The magnetization curve of the spin-1 Heisenberg two-leg ladder

Each cell n ∈ ℤ has spins aₙ and bₙ of length 1 (ħ = 1), and

H = H₀ − h Sᶻ_total, with H₀ = Σₙ [aₙ·aₙ₊₁ + bₙ·bₙ₊₁ + 2 aₙ·bₙ].

Bound M, the ground state's Sᶻ per cell, for h ≥ 0.

Bounds on energies, M and h are rounded outwards (lower ones down, upper ones up). Widths come from the printed bounds.

Let e(h) be the ground-state energy per cell. At h = 5.25, the translates of

K = 0.6 a₁·a₂ + 0.4 a₂·a₃ + b₁·b₂ + 0.6 a₁·b₁ + 1.4 a₂·b₂ − 1.5 aᶻ₁ − 3.35 aᶻ₂ − 0.4 aᶻ₃ − 2.1 bᶻ₁ − 3.15 bᶻ₂

add up to H. The lowest sectors of K begin at −7.841 for total Sᶻ = 1 (45 states), −8.062 for 2 (30), −8.1122 for 3 (15) and −7.748 for 4 (5). So e(5.25) ≥ −8.113.

Below, L ≤ e comes in the same way from clusters of up to six spins, with the best added operator that cancels between translates. These are separate certificates, which are not printed, and L(5.25) = −7.978 improves on the bound from K. A matrix-product state with ⟨H₀⟩ ≤ ε and magnetization m (both rounded safely) gives e ≤ U = ε − hm, rounded up. Reversing all spins shows that M ≥ 0 for h > 0. A ground state at h is a trial state at h′, so (h′ − h)M ≤ U(h) − L(h′), and the best h′ on each side gives the last column. A cluster certificate proves M = 2 for h > 8.001.

h | ε | m | U | L | proved M
0 | −5.219 | 0 | −5.219 | −5.375 | within ±0.18
0.75 | −5.1756 | 0.0701 | −5.2281 | −5.389 | 0 to 0.34
1.5 | −4.9955 | 0.2301 | −5.3406 | −5.484 | 0 to 0.50
2.25 | −4.6789 | 0.3985 | −5.5755 | −5.726 | 0.12 to 0.68
3 | −4.2143 | 0.5754 | −5.9405 | −6.088 | 0.30 to 0.86
3.75 | −3.5964 | 0.7584 | −6.4404 | −6.588 | 0.47 to 1.03
4.5 | −2.8228 | 0.9458 | −7.0789 | −7.227 | 0.66 to 1.20
5.25 | −1.8998 | 1.1351 | −7.859 | −7.978 | 0.84 to 1.39
6 | −0.7974 | 1.331 | −8.7834 | −8.914 | 1.07 to 1.53
6.75 | 0.4776 | 1.531 | −9.8566 | −9.93 | 1.25 to 1.75
7.5 | 1.9816 | 1.7418 | −11.0819 | −11.167 | 1.53 to 1.90
8.25 | 4 | 2 | −12.5 | −12.5 | 2

The trial magnetization rises at every step of this grid until it saturates.

At h = 3.75, the rows 2.25 and 5.25 give (−5.726 + 6.4404)/1.5 ≤ M ≤ (−6.4404 + 7.978)/1.5. That interval depends on the cluster (a run of sites in the order a₁, b₁, a₂, …) as follows. The row a₁…a₃ beats the −8.113 of K on the same cluster, because K has only simple weights and no other added operator.

best of up to three clusters of each length, by the sum of both L | L(2.25) | L(5.25) | M(3.75) | width, as a part of saturation | time
a₁…b₂ | −6.12501 | −8.25001 | 0.21 to 1.21 | 50% | 0.2 s
a₁…a₃ | −5.805 | −8.045 | 0.42 to 1.07 | 33% | 0.5 s
first table (up to 6 spins) | −5.726 | −7.978 | 0.47 to 1.03 | 28% | 3 s

The rounded table can't prove an exactly flat plateau, but it limits how wide one can be. A state of magnetization M has ⟨H₀⟩ ≥ L + hM for every row of the first table. To be a ground state it must lie at or below every trial energy, which is possible only between the fields listed here for chosen values of M.

M | ⟨H₀⟩ ≥ | lowest h | highest h
0 | −5.375 | 0 | (−4.9955 + 5.375)/0.2301 ≤ 1.65
1 | −2.727 | (−2.727 + 3.5964)/(1 − 0.7584) ≥ 3.59 | (−0.7974 + 2.727)/(1.331 − 1) ≤ 5.83